Frustration among eleven commuting Pauli strings on four qubits

Each site has a spin ½ with Pauli matrices X, Y, Z, and a string is a product of these. Using the relations among its commuting terms, find the lowest eigenvalue E₀ of
  (a) H = X₁X₂ − Z₃Z₄ − Z₁Z₂Z₃ − 2Y₁Y₂Z₃ + 2Z₁Z₂Z₄ + 2Y₁Y₂Z₄ + 2X₁Y₃X₄ − X₁X₃Y₄ + X₂Y₃X₄ − X₂X₃Y₄ − 2Y₁Z₂X₃X₄
  (b) H = −Y₁X₂ + X₃Z₄ − 2Z₁Z₂X₃ − 2X₁Y₂X₃ + X₁Y₂Z₄ − 3Y₁Z₃X₄ − 2Y₁Y₃Y₄ − 3X₂Z₃X₄ − 2X₁Z₂Y₃X₄ − 2Y₁X₂X₃Z₄ + 3Z₁Y₂Z₃Y₄
  (c) H = −X₁Z₂ − X₃X₄ − Z₁X₂X₃ − Z₁X₂X₄ − Y₁Y₂X₄ − X₁Y₃Y₄ − X₁Z₃Z₄ − Z₂Y₃Y₄ + Z₁Y₂Z₃Y₄ − Y₁X₂Z₃Y₄ − X₁Z₂X₃X₄
  (d) H = −5Y₁Z₂ − 3X₃Z₄ − 2Z₁X₂X₃ + 3Z₁X₂Z₄ − 2X₁Y₂Z₄ + 4Y₁Y₃Y₄ + 5Y₁Z₃X₄ + 3Z₂Y₃Y₄ + 4Z₁Y₂Y₃X₄ − 3Z₁Y₂Z₃Y₄ + 2X₁X₂Z₃Y₄

(a) Give each string the sign that H favours: g₁ = −X₁X₂, g₂ = Z₃Z₄, g₃ = Z₁Z₂Z₃, g₄ = Y₁Y₂Z₃, g₅ = −Z₁Z₂Z₄, g₆ = −Y₁Y₂Z₄, g₇ = −X₁Y₃X₄, g₈ = X₁X₃Y₄, g₉ = −X₂Y₃X₄, g₁₀ = X₂X₃Y₄, g₁₁ = Y₁Z₂X₃X₄. With the projectors uₖ = (1 − gₖ)/2,
  H = −16 + 2u₁ + 2u₂ + 2u₃ + 4u₄ + 4u₅ + 4u₆ + 4u₇ + 2u₈ + 2u₉ + 2u₁₀ + 4u₁₁.

Where a product is −1, at least one factor is −1. Among the frustrated products are
  g₁g₇g₉ = (X₂Y₃X₄)(−X₂Y₃X₄) = −1, so u₁ + u₇ + u₉ ≥ 1
  g₂g₄g₆ = (Y₁Y₂Z₄)(−Y₁Y₂Z₄) = −1, so u₂ + u₄ + u₆ ≥ 1
  g₃g₇g₁₁ = (−Y₁Z₂X₃X₄)(Y₁Z₂X₃X₄) = −1, so u₃ + u₇ + u₁₁ ≥ 1
  g₅g₈g₁₁ = (−Y₁Z₂X₃X₄)(Y₁Z₂X₃X₄) = −1, so u₅ + u₈ + u₁₁ ≥ 1
With weights 2, 2, 2 and 2 they add up to 2u₁ + 2u₂ + 2u₃ + 2u₄ + 2u₅ + 2u₆ + 4u₇ + 2u₈ + 2u₉ + 4u₁₁ ≥ 8. No coefficient exceeds H's, so E₀ ≥ −16 + 8 = −8.

The strings g₁, g₂, g₃ and g₇ are independent, so some state has g₁ = g₃ = 1, g₂ = g₇ = −1. In it
  g₄ = g₁g₃ = 1
  g₅ = −g₂g₃ = 1
  g₆ = −g₁g₂g₃ = 1
  g₈ = −g₂g₇ = −1
  g₉ = −g₁g₇ = 1
  g₁₀ = g₁g₂g₇ = 1
  g₁₁ = −g₃g₇ = 1
It pays for g₂, g₇ and g₈, and has energy −16 + 2 + 4 + 2 = −8. The bounds meet, so E₀ = −8.

(b) Let g₁ = Y₁X₂, g₂ = −X₃Z₄, g₃ = Z₁Z₂X₃, g₄ = X₁Y₂X₃, g₅ = −X₁Y₂Z₄, g₆ = Y₁Z₃X₄, g₇ = Y₁Y₃Y₄, g₈ = X₂Z₃X₄, g₉ = X₁Z₂Y₃X₄, g₁₀ = Y₁X₂X₃Z₄, g₁₁ = −Z₁Y₂Z₃Y₄. Then
  H = −22 + 2u₁ + 2u₂ + 4u₃ + 4u₄ + 2u₅ + 6u₆ + 4u₇ + 6u₈ + 4u₉ + 4u₁₀ + 6u₁₁.

Among the frustrated products are
  g₂g₆g₇ = (−Y₁Y₃Y₄)(Y₁Y₃Y₄) = −1, so u₂ + u₆ + u₇ ≥ 1
  g₃g₅g₁₀ = (−Y₁X₂X₃Z₄)(Y₁X₂X₃Z₄) = −1, so u₃ + u₅ + u₁₀ ≥ 1
  g₃g₆g₉ = (−X₁Z₂Y₃X₄)(X₁Z₂Y₃X₄) = −1, so u₃ + u₆ + u₉ ≥ 1
  g₉g₁₀g₁₁ = (Z₁Y₂Z₃Y₄)(−Z₁Y₂Z₃Y₄) = −1, so u₉ + u₁₀ + u₁₁ ≥ 1
With weights 2, 2, 2 and 2 they add up to 2u₂ + 4u₃ + 2u₅ + 4u₆ + 2u₇ + 4u₉ + 4u₁₀ + 2u₁₁ ≥ 8, so E₀ ≥ −22 + 8 = −14.

The strings g₁, g₂, g₃ and g₆ are independent, so some state has g₁ = g₃ = g₆ = 1, g₂ = −1. In it
  g₄ = g₁g₃ = 1
  g₅ = g₁g₂g₃ = −1
  g₇ = −g₂g₆ = 1
  g₈ = g₁g₆ = 1
  g₉ = −g₃g₆ = −1
  g₁₀ = −g₁g₂ = 1
  g₁₁ = −g₁g₂g₃g₆ = 1
It pays for g₂, g₅ and g₉, and has energy −22 + 2 + 2 + 4 = −14. The bounds meet, so E₀ = −14.

(c) Let g₁ = X₁Z₂, g₂ = X₃X₄, g₃ = Z₁X₂X₃, g₄ = Z₁X₂X₄, g₅ = Y₁Y₂X₄, g₆ = X₁Y₃Y₄, g₇ = X₁Z₃Z₄, g₈ = Z₂Y₃Y₄, g₉ = −Z₁Y₂Z₃Y₄, g₁₀ = Y₁X₂Z₃Y₄, g₁₁ = X₁Z₂X₃X₄. Then
  H = −11 + 2u₁ + 2u₂ + 2u₃ + 2u₄ + 2u₅ + 2u₆ + 2u₇ + 2u₈ + 2u₉ + 2u₁₀ + 2u₁₁.

Among the frustrated products are
  g₃g₆g₁₀ = (−Y₁X₂Z₃Y₄)(Y₁X₂Z₃Y₄) = −1, so u₃ + u₆ + u₁₀ ≥ 1
  g₇g₈g₁₁ = (−X₁Z₂X₃X₄)(X₁Z₂X₃X₄) = −1, so u₇ + u₈ + u₁₁ ≥ 1
With weights 2 and 2 they add up to 2u₃ + 2u₆ + 2u₇ + 2u₈ + 2u₁₀ + 2u₁₁ ≥ 4, so E₀ ≥ −11 + 4 = −7.

The strings g₁, g₂, g₃ and g₆ are independent, so some state has g₁ = g₂ = g₃ = 1, g₆ = −1. In it
  g₄ = g₂g₃ = 1
  g₅ = g₁g₂g₃ = 1
  g₇ = −g₂g₆ = 1
  g₈ = g₁g₆ = −1
  g₉ = −g₁g₃g₆ = 1
  g₁₀ = −g₃g₆ = 1
  g₁₁ = g₁g₂ = 1
It pays for g₆ and g₈, and has energy −11 + 2 + 2 = −7. The bounds meet, so E₀ = −7.

(d) Let g₁ = Y₁Z₂, g₂ = X₃Z₄, g₃ = Z₁X₂X₃, g₄ = −Z₁X₂Z₄, g₅ = X₁Y₂Z₄, g₆ = −Y₁Y₃Y₄, g₇ = −Y₁Z₃X₄, g₈ = −Z₂Y₃Y₄, g₉ = −Z₁Y₂Y₃X₄, g₁₀ = Z₁Y₂Z₃Y₄, g₁₁ = −X₁X₂Z₃Y₄. Then
  H = −36 + 10u₁ + 6u₂ + 4u₃ + 6u₄ + 4u₅ + 8u₆ + 10u₇ + 6u₈ + 8u₉ + 6u₁₀ + 4u₁₁.

Among the frustrated products are
  g₁g₁₀g₁₁ = (X₁X₂Z₃Y₄)(−X₁X₂Z₃Y₄) = −1, so u₁ + u₁₀ + u₁₁ ≥ 1
  g₂g₃g₄ = (Z₁X₂Z₄)(−Z₁X₂Z₄) = −1, so u₂ + u₃ + u₄ ≥ 1
With weights 4 and 4 they add up to 4u₁ + 4u₂ + 4u₃ + 4u₄ + 4u₁₀ + 4u₁₁ ≥ 8, so E₀ ≥ −36 + 8 = −28.

The strings g₁, g₂, g₃ and g₆ are independent, so some state has g₁ = g₂ = g₆ = 1, g₃ = −1. In it
  g₄ = −g₂g₃ = 1
  g₅ = −g₁g₂g₃ = 1
  g₇ = g₂g₆ = 1
  g₈ = g₁g₆ = 1
  g₉ = −g₁g₂g₃g₆ = 1
  g₁₀ = −g₁g₃g₆ = 1
  g₁₁ = g₃g₆ = −1
It pays for g₃ and g₁₁, and has energy −36 + 4 + 4 = −28. The bounds meet, so E₀ = −28.